Second-order bounds on the electron repulsion of thiocyanate

Thiocyanate, NCS⁻, is linear, in the order N–C–S along z. It has N–C = 1.18 Å and C–S = 1.66 Å. Ĥ is the Coulomb Hamiltonian of 16 electrons (14 more are frozen) in 11 orbitals: 6σ² 7σ² 8σ² 9σ² 2π⁴ 3π⁴ of Hartree–Fock (RHF) in aug-cc-pVDZ, and the lowest 3 of the 4 virtual combinations closest to the STO-3G space. Its rounded integrals define a finite-basis problem, not the continuum one. Energies are in Eh, with totals counted from E(RHF) = −489.914 Eh. The Fock levels are 6σ −1.006 (55% on N), 7σ −0.779 (62% on S), 8σ −0.412 (45% on S), 9σ −0.335 (56% on N), 2π −0.302 (46% on C), 3π −0.141 (76% on S), 4π 0.524 (54% on C) and 10σ 0.611 (55% on S). Percentages are uncertified weights of orbitals on atoms and, below, of vectors in excitations i → a of the RHF determinant (only the largest are listed).

ψ is the lowest of 2377 ¹A₁ states (in C₂v), and A is the electron repulsion, Σ1/r_ij over pairs of the 16 active electrons (in Eh). Operators are projected on these states. Enclose ⟨A⟩ in ψ with a width quadratic in the error of the trial states φ: configuration interaction truncated by excitation rank. A sharp floor under the second level may be used. Bounds are rounded outwards. Widths are taken from the printed bounds; other table entries, intermediate steps and diagnostics use unrounded values.

As exceptions, shares of the width and ratios quoted in the text come from the printed numbers. The bound s on the sine of φ's angle to ψ is rounded up.

On the ¹A₁ states, verified factorizations give A₋ = 39 ≤ A ≤ A₊ = 53.6. The second ¹A₁ level (83% 3π → 4π), rounded down, is β = 0.241. A verified Cholesky factorization of Ĥ − β plus a rank-one term proves that only ψ lies below it (this step needs the whole matrix, and is not timed below). Let E and a be the means in φ, r = (Ĥ − E)φ, σ = ‖r‖ and f = (A − a)φ. By Temple and Eckart, the sine of φ's angle to ψ is at most s = σ/√(σ² + (β − E)²).

For x ⊥ φ, subtracting [Ĥ, |x⟩⟨φ| − |φ⟩⟨x|] from A leaves ⟨A⟩ unchanged since ψ is an eigenstate (the hypervirial theorem). In φ, the mean becomes a′ = a − 2⟨r, x⟩ and the spread ρ = ‖f − Kx‖, where K is Ĥ − E projected off φ. Splitting ψ along and across φ then puts ⟨A⟩ between a′ ∓ 2sρ + s²(A∓ − a′ ∓ 2σ‖x‖), and solving Kx ≈ f removes the term linear in s.

CISDTQ has E = −0.1051 and σ = 0.02443, so s = 0.02443/√(0.02443² + 0.3461²) ≈ 0.0705. It has a = 40.5452, ‖f‖ = 0.7971 and ⟨r, f⟩ = 0.000569. On f, K has mean 0.79908 and root mean square 0.84701, so the best multiple is x = (0.79908/0.84701²) f = 1.11 f, with ρ = 0.7971×√(1 − (0.79908/0.84701)²) ≈ 0.264. With x minimizing ρ among m vectors f, Kf, …:
m | ms | ρ | ‖x‖ | a′ | 2sρ | lower | upper
0 | – | 0.797 | 0 | 40.5452 | 0.112 | 40.42 | 40.73
1 | 33 | 0.264 | 0.888 | 40.5440 | 0.0372 | 40.49 | 40.65
2 | 72 | 0.163 | 0.999 | 40.5451 | 0.0230 | 40.51 | 40.64
4 | 110 | 0.0682 | 1.09 | 40.5449 | 0.00960 | 40.527 | 40.620
8 | 190 | 0.0116 | 1.13 | 40.5450 | 0.00163 | 40.535 | 40.612
16 | 280 | 0.000134 | 1.13 | 40.5450 | 1.89×10⁻⁵ | 40.537 | 40.610

At m = 8 the bounds are 40.5450 − 0.00163 − 0.00496×(1.54 + 0.055) and 40.5450 + 0.00163 + 0.00496×(13.06 + 0.055). The two terms in ρ are then 4.2% of the width, against 72% at m = 0. The last x is 40% 3π → 4π, 20% 8σ → 10σ and 18% 9σ → 10σ, and its largest contributions to a′ − a are −8.7×10⁻⁵ (8σ 2π² 3π² → 4π⁴ 10σ), −7.6×10⁻⁵ (8σ 2π³ 3π → 4π⁴ 10σ) and 5.5×10⁻⁵ (9σ 2π² 3π² → 4π⁴ 10σ).

Diagonalization gives 40.545, from which these errors are counted. Each row uses the first m within 15% of its best width, and the last column divides its width by 0.108, the distance from RHF's 40.653 to the uncertified true 40.545 (A₋ or A₊ marks a bound no better than that):
φ | dimension | σ | s | error of a | of the last a′ | width at m = 0 | m used | lower | upper | relative width
RHF | 1 | 0.393 | 0.853 | 0.11 | −0.096 | 13 | 0 | A₋ | 52 | 120
CISD | 97 | 0.132 | 0.364 | 0.0052 | −0.0059 | 3.2 | 2 | 40.1 | 42.5 | 22
CISDT | 449 | 0.102 | 0.287 | 0.0075 | −0.0031 | 2.2 | 4 | 40.3 | 41.7 | 13
CISDTQ | 1281 | 0.0244 | 0.0705 | 0.00014 | −0.00013 | 0.31 | 8 | 40.535 | 40.612 | 0.71
CISDTQ5 | 2049 | 0.0104 | 0.0302 | 7.6×10⁻⁵ | −1.8×10⁻⁵ | 0.12 | 8 | 40.543 | 40.558 | 0.14

For RHF the commutator gains less than 15%. From CISD to CISDTQ5, s falls 12-fold, the plain width 27-fold and the corrected one 160-fold. The RHF value, 40.65298, is first excluded by CISDTQ, and CISDTQ5 proves that correlation in this space lowers ⟨A⟩ by 0.094 to 0.110 Eh.

Changing N–C from 1.18 Å, with new orbitals, CISDTQ5 gives:
N–C | RHF | range | s | m | ρ | a′ | lower | upper
1.00 Å | 42.26 | [40.2, 56.5] | 0.018 | 8 | 0.0065 | 42.1554 | 42.1545 | 42.1602
1.40 Å | 39.03 | [37.8, 50.8] | 0.054 | 8 | 0.012 | 38.931 | 38.926 | 38.967
1.60 Å | 37.82 | [36.8, 49.1] | 0.089 | 8 | 0.016 | 37.74 | 37.72 | 37.83
1.90 Å | 36.38 | [35.5, 46.9] | 0.14 | 8 | 0.012 | 36.32 | 36.30 | 36.52

So ⟨A⟩ falls at each step from 1.00 Å to 1.90 Å.